Rabi model: which of two sectors lies lower

A doublet (σz = ±1, σ₊ = σ₋† = |↑⟩⟨↓|) couples to an untruncated oscillator a. In units of a's quantum,
H = a†a + 0.5σz + 0.4(a + a†)(σ₊ + σ₋).
E₁ is the lowest energy among the states that H connects to |0,↓⟩ (no quanta), and E₂ the same for |0,↑⟩. Enclose E₂ − E₁.

Bounds, which may include a small safety margin, are rounded outwards (lower ones down, upper ones up), and pivots are rounded down. Gaps come from the printed numbers.

First sector. aσ₊ annihilates |0,↓⟩, and a†σ₊ and a†σ₋ alternately generate |0,↓⟩, |1,↑⟩, |2,↓⟩, |3,↑⟩, |4,↓⟩, …. In this chain d(n) = ⟨n|H|n⟩ and β(n) = ⟨n−1|H|n⟩², counting sites from 0.
|2j,↓⟩: d(2j) = 2j − 0.5, β(2j) = 0.16(2j).
|2j+1,↑⟩: d(2j+1) = (2j+1) + 0.5 = 2j + 1.5, β(2j+1) = 0.16(2j+1).
Thus d = −0.5, 1.5, 1.5, 3.5, 3.5, 5.5, 5.5, 7.5, … and β = 0, 0.16, 0.32, 0.48, 0.64, 0.8, 0.96, 1.12, ….

Second sector. aσ₋ annihilates |0,↑⟩, and a†σ₋ and a†σ₊ alternately generate |0,↑⟩, |1,↓⟩, |2,↑⟩, |3,↓⟩, |4,↑⟩, ….
|2j,↑⟩: d(2j) = 2j + 0.5, β(2j) = 0.16(2j).
|2j+1,↓⟩: d(2j+1) = (2j+1) − 0.5 = 2j + 0.5, β(2j+1) = 0.16(2j+1).
Thus d = 0.5, 0.5, 2.5, 2.5, 4.5, 4.5, 6.5, 6.5, … and β = 0, 0.16, 0.32, 0.48, 0.64, 0.8, 0.96, 1.12, ….

In the first sector, ψ = (20, −4, 1) has Σψ² = 417 and Σdψ² = −200 + 24 + 1.5 = −174.5, and the links subtract 2(80√0.16 + 4√0.32) ≥ 68.52, so ⟨H⟩ ≤ (−174.5 − 68.52)/417 ≤ −0.582. For any weight q > 0, a link can lower the energy by at most qψ(n)² + (β/q)ψ(n−1)², by a completed square. So H ≥ diag R, with R(n) = d(n) − q(n) − β(n+1)/q(n+1) and q(0) = 0. In the second sector, q(2j) = 0.64(2j) and q(2j+1) = 0.64(2j+1) give
R(2j) = 2j + 0.5 − 0.64(2j) − 0.25 = 0.72j + 0.25,
R(2j+1) = 2j + 0.5 − 0.64(2j+1) − 0.25 = 0.72j − 0.39.
Beyond site 3, R(n) ≥ R(5) = 1.05 ≥ x = 0.022, so there the pivots of H − x, eliminated inwards by p(n) = d(n) − x − β(n+1)/p(n+1), are at least q(n). From q(4) = 2.56, rounding down:
p(3): 2.478 − 0.64/2.56 → 2.228
p(2): 2.478 − 0.48/2.228 → 2.262
p(1): 0.478 − 0.32/2.262 → 0.336
p(0): 0.478 − 0.16/0.336 → 0.001
All are positive, so E₂ ≥ 0.022 > −0.582 ≥ E₁.

Conversely, for E₂, ψ = (17, −20, 5, −1) has Σψ² = 715 and Σdψ² = 144.5 + 200 + 62.5 + 2.5 = 409.5, and the links subtract 2(340√0.16 + 100√0.32 + 5√0.48) ≥ 392.06, so ⟨H⟩ ≤ (409.5 − 392.06)/715 ≤ 0.025. For E₁, q(2j) = 0.8(2j) and q(2j+1) = 0.8(2j+1) give
R(2j) = 2j − 0.5 − 0.8(2j) − 0.2 = 0.4j − 0.7,
R(2j+1) = 2j + 1.5 − 0.8(2j+1) − 0.2 = 0.4j + 0.5.
Beyond site 3, R(n) ≥ R(4) = 0.1 ≥ x = −0.585, and from q(4) = 3.2:
p(3): 4.085 − 0.64/3.2 → 3.885
p(2): 2.085 − 0.48/3.885 → 1.961
p(1): 2.085 − 0.32/1.961 → 1.921
p(0): 0.085 − 0.16/1.921 → 0.001
Hence 0.604 ≤ E₂ − E₁ ≤ 0.025 + 0.585 = 0.61.

With more digits, and the two gaps' sum relative to the splitting of about 0.607:
last site kept | E₁ | E₂ | both gaps/splitting | decided | time
1 | [−0.5849, −0.5770] | [−0.05, 0.11] | 0.28 | yes | 6 ms
2 | [−0.58361, −0.58293] | [0.0217, 0.0301] | 0.015 | yes | 6 ms
3 | [−0.583332, −0.583310] | [0.02303, 0.02381] | 0.0013 | yes | 5 ms
4 | [−0.58332763, −0.58332675] | [0.023360, 0.023387] | 4.6e-5 | yes | 6 ms
So 0.606686 ≤ E₂ − E₁ ≤ 0.606715 from the last row, against 1 without the coupling. The last row's upper states have ⟨a†a⟩ ≈ 0.0487 and ⟨σz⟩ ≈ −0.917, against ⟨a†a⟩ ≈ 0.644 and ⟨σz⟩ ≈ −0.135 (uncertified).

With the couplings scaled by λ:
λ | E₂ − E₁
0.25 | [0.900, 0.901]
0.5 | [0.800, 0.801]
0.75 | [0.702, 0.703]
1 | [0.606, 0.607]
1.25 | [0.513, 0.514]
1.5 | [0.423, 0.424]
2 | [0.262, 0.263]